Lattice gas on the honeycomb bilayer, with a hard core, V₂ and V₃

The infinite honeycomb bilayer consists of the integer points (x, y, z) with z = 0 or 1 and x − y not divisible by 3, with metric R² = x² + xy + y² + z². Each site has an occupation n = 0 or 1, and H = Σ V nᵢnⱼ, counting each pair once, with couplings labelled by symmetry class. No two particles may form a pair of class 1 or 1′.

class | R² | example | pairs per site
1 | 1 | (1,0,0) to (0,1,0), Δz = 0 | 3/2
1′ | 1 | (1,0,0) to (1,0,1), Δz = ±1 | 1/2
2 | 2 | (0,1,0) to (1,0,1) | 3/2
3 | 3 | (2,0,0) to (0,1,0) | 3

Bound the least energy per site E₀ at each density θ from 0 to close packing, for (V₂, V₃) = (−3, 2), (2, −1) and (5, 1).

With spatial averages θ = ⟨n⟩ and P = ⟨nᵢnⱼ⟩, the energy per site is E = (3/2)V₂P₂ + 3V₃P₃. An inequality that holds in every state of a small cluster can be averaged over all the cluster's symmetry images. That makes it a linear constraint on these moments in any configuration, periodic or not. Below, a, b, c, … are the values on a cluster's sites, in order, and brackets give the classes of their pairs. Coexisting domains of two structures attain the chord between their points (θ, E). Kanamori's method proves a chord to be E₀ by writing E minus the chord as a sum of nonnegative terms.

For (−3, 2), E = −(9/2)P₂ + 6P₃. A search of periodic cells suggests these structures, with moments (θ, P₂, P₃):
I: the empty lattice; (0, 0, 0); E = 0
II: particles only at (0,1,0), (2,1,0), (1,0,1), (1,2,1), with periods (2,2,0), (−2,4,0) (16-site cell); (1/4, 1/12, 0); E = −3/8
III: particles only at (0,−1,0), (2,0,0), (0,1,0), (1,3,0), (−1,0,1), (1,0,1), (0,2,1), (0,4,1), with periods (3,−3,0), (3,3,0) (24-site cell); (1/3, 2/9, 1/9); E = −1/3
IV: particles only at (0,1,0), (3,1,0), (5,1,0), (1,2,0), (0,5,0), (1,6,0), (1,0,1), (5,0,1), (2,1,1), (1,3,1), (1,5,1), (0,7,1), with periods (2,2,0), (6,−6,0) (32-site cell); (3/8, 1/4, 1/6); E = −1/8
V: particles only where x − y + z ≡ 0, 1 mod 3 (4-site cell); (1/2, 1/2, 1/2); E = 3/4

On the tetrahedron a (1,−1,0), b (2,0,0), c (0,1,0), d (1,0,1) [ad, bd, cd in class 2; ab, ac, bc in 3], the integer N = a+b+c−d has ⟨N⟩ = 2θ and ⟨N²⟩ = 4θ − 6P₂ + 6P₃, so N(N−1) ≥ 0 gives L₁ = θ − 3P₂ + 3P₃ ≥ 0.
Chord I–II is exact, as E + (3/2)θ = (3/2)L₁ + (3/2)P₃ ≥ 0.
On the centred triangle a (1,−1,0), b (1,0,0), c (2,0,0), d (0,1,0) [ab, bc, bd excluded; ac, ad, cd in 3], N = a+b+c+d has ⟨N⟩ = 4θ and ⟨N²⟩ = 4θ + 6P₃, so (N−1)(N−2) ≥ 0 gives L₂ = 1 − 4θ + 3P₃ ≥ 0.
Chord II–III is exact, as E − ((1/2)θ − 1/2) = (3/2)L₁ + (1/2)L₂ ≥ 0.
On a (1,−1,0), b (1,0,0), c (2,0,0), d (0,1,0), e (1,0,1) [ab, bc, bd, be excluded; ae, ce, de in 2; ac, ad, cd in 3], N = a+b+c+d−e has ⟨N⟩ = 3θ and ⟨N²⟩ = 5θ − 6P₂ + 6P₃, so (N−1)(N−2) ≥ 0 gives L₃ = 1 − 2θ − 3P₂ + 3P₃ ≥ 0.
Chord III–IV is exact, as E − (5θ − 2) = (1/2)L₂ + (3/2)L₃ ≥ 0.
On the square a (1,0,0), b (0,1,0), c (1,0,1), d (0,1,1) [ab, ac, bd, cd excluded; ad, bc in 2], N = a+b+c+d has ⟨N⟩ = 4θ and ⟨N²⟩ = 4θ + 4P₂, so (N−1)(N−2) ≥ 0 gives L₄ = 1 − 4θ + 2P₂ ≥ 0.
Chord IV–V is exact, as E − (7θ − 11/4) = 2L₃ + (3/4)L₄ ≥ 0.
On (0,1,0), (1,0,1) [in class 2], L₅ = ⟨b(1−a)⟩ = θ − P₂ ≥ 0.
Also 1/2 − θ = (1/2)L₄ + L₅, so V is close-packed.

So at chemical potential μ the ground state has θ = 1/4 for −3/2 < μ < 1/2, θ = 1/3 for 1/2 < μ < 5 and θ = 3/8 for 5 < μ < 7. A linear program at fixed θ also bounds E₀, starting from the range that the one-site moment leaves each term alone (Fréchet's inequalities). The table gives its bound at the θ of II, III, IV and V as larger clusters are admitted, and the worst gap there, relative to |E| = 3/4 of V.

θ | 1/4 | 1/3 | 3/8 | 1/2 | gap
each term alone (Fréchet) | −9/8 | −3/2 | −27/16 | −9/4 | 400%
plus L on ≤ 4 sites | −3/8 | −1/3 | −5/16 | −1/4 | 133%
plus L on ≤ 5 sites | −3/8 | −1/3 | −1/8 | 3/4 | 0

For (2, −1), E = 3P₂ − 3P₃. The candidates are:
I: θ = 0, E = 0
VI: particles only where x − y − z ≡ 0 mod 3 (4-site cell); (1/4, 0, 1/4); E = −3/4
V: θ = 1/2, E = 0

On (2,0,0), (0,1,0) [in class 3], L₆ = ⟨b(1−a)⟩ = θ − P₃ ≥ 0.
Chord I–VI is exact, as E + 3θ = 3L₆ + 3P₂ ≥ 0.
Chord VI–V is exact, as E − (3θ − 3/2) = (3/2)L₄ + 3L₆ ≥ 0.
So θ = 1/4 for −3 < μ < 3.

For (5, 1), E = (15/2)P₂ + 3P₃. The candidates are:
I: θ = 0, E = 0
VII: particles only at (0,1,0), (2,0,1), with periods (3,0,0), (0,3,0) (12-site cell); (1/6, 0, 0); E = 0
VIII: particles only where x − y + 3z ≡ 1 mod 6 (8-site cell); (1/4, 0, 1/12); E = 1/4
IX: particles only at (0,−4,0), (0,−1,0), (4,0,0), (8,0,0), (−4,1,0), (0,1,0), (1,2,0), (1,5,0), (0,8,0), (1,−4,1), (−4,0,1), (−1,0,1), (1,0,1), (7,0,1), (2,1,1), (5,1,1), (0,4,1), (0,7,1), with periods (3,3,0), (−6,9,0) (60-site cell); (3/10, 1/10, 7/90); E = 59/60
X: particles only at (0,−2,0), (1,−1,0), (−2,0,0), (0,1,0), (2,1,0), (1,3,0), (−1,0,1), (1,0,1), (4,0,1), (1,2,1), with periods (−2,4,0), (5,2,0) (32-site cell); (5/16, 1/8, 1/12); E = 19/16
IV: θ = 3/8, E = 19/8
V: θ = 1/2, E = 21/4

Chord I–VII is exact, as E = (15/2)P₂ + 3P₃ ≥ 0.
On a (1,0,0), b (2,0,0), c (0,1,0), d (2,1,0), e (0,2,0), f (1,0,1), g (2,0,1), k (0,1,1), l (2,1,1), m (0,2,1), add these lines, whose means follow the arrows:
  −(a + b + c + f + g + k) → −6θ
  ag + ak + bf + bl + cf + cm + dg + ek → 8P₂
  ad + ae + bc + fl + fm + gk → 6P₃
  bk + cg − (dm + el) → 0, in a further class 4, with R² = 4
Over 99 allowed states the least sum is −1, so L₇ = 1 − 6θ + 8P₂ + 6P₃ ≥ 0.
Chord VII–VIII is exact, as E − (3θ − 1/2) = (1/2)L₇ + (7/2)P₂ ≥ 0.
On the sites of L₃, N = a+b+c+d+e has ⟨N⟩ = 5θ and ⟨N²⟩ = 5θ + 6P₂ + 6P₃, so (N−1)(N−2) ≥ 0 gives L₈ = 1 − 5θ + 3P₂ + 3P₃ ≥ 0.
On a (2,−2,0), b (0,−1,0), c (1,−1,0), d (3,−1,0), e (1,0,0), f (2,0,0), g (−1,1,0), k (0,1,0), l (2,1,0), m (0,2,0), o (2,−2,1), p (0,−1,1), r (1,−1,1), s (3,−1,1), t (1,0,1), u (2,0,1), v (−1,1,1), w (0,1,1), β (2,1,1), γ (0,2,1), add:
  −(a + b + d + g + l + m + o + p + s + v + β + γ) − 5(c + f + k + r + u + w) − 7(e + t) → −56θ
  2(ct + er + eu + ew + ft + kt) + ar + br + co + cp + du + fs + fβ + gw + kv + kγ + lu + mw → 24P₂
  ab + ae + be + cf + ck + de + dl + eg + el + em + fk + gm + op + ot + pt + ru + rw + st + sβ + tv + tβ + tγ + uw + vγ − (ad + bg + lm + os + pv + βγ) → 18P₃
  cu + cw + fr + fw + kr + ku − (as + bv + do + gp + lγ + mβ) → 0, in class 4
Over 9,307 allowed states the least sum is −13, so L₉ = 13 − 56θ + 24P₂ + 18P₃ ≥ 0.
Chord VIII–IX is not proved: E − ((44/3)θ − 289/84) = (59/28)L₄ + (5/7)L₈ + (1/21)L₉ ≥ 0 falls 1/42 short, at moments (2/7, 1/14, 1/14) for which no structure was found.
Chord IX–X is exact, as E − ((49/3)θ − 47/12) = (7/4)L₄ + (1/6)L₉ ≥ 0.
Chord X–IV is exact, as E − (19θ − 19/4) = L₂ + (15/4)L₄ ≥ 0.
Chord IV–V is exact, as E − (23θ − 25/4) = L₃ + (21/4)L₄ ≥ 0.
So θ = 1/6 for 0 < μ < 3, θ = 5/16 for 49/3 < μ < 19 and θ = 3/8 for 19 < μ < 23. This leaves out the structures next to an unproved chord. At θ = 1/2 the linear program's bound, with Fréchet's inequalities always kept, drops from 21/4 to 19/4 without L₃ and 27/8 without L₄. No other single L matters there.

The searches whose results were kept took 0.8 s.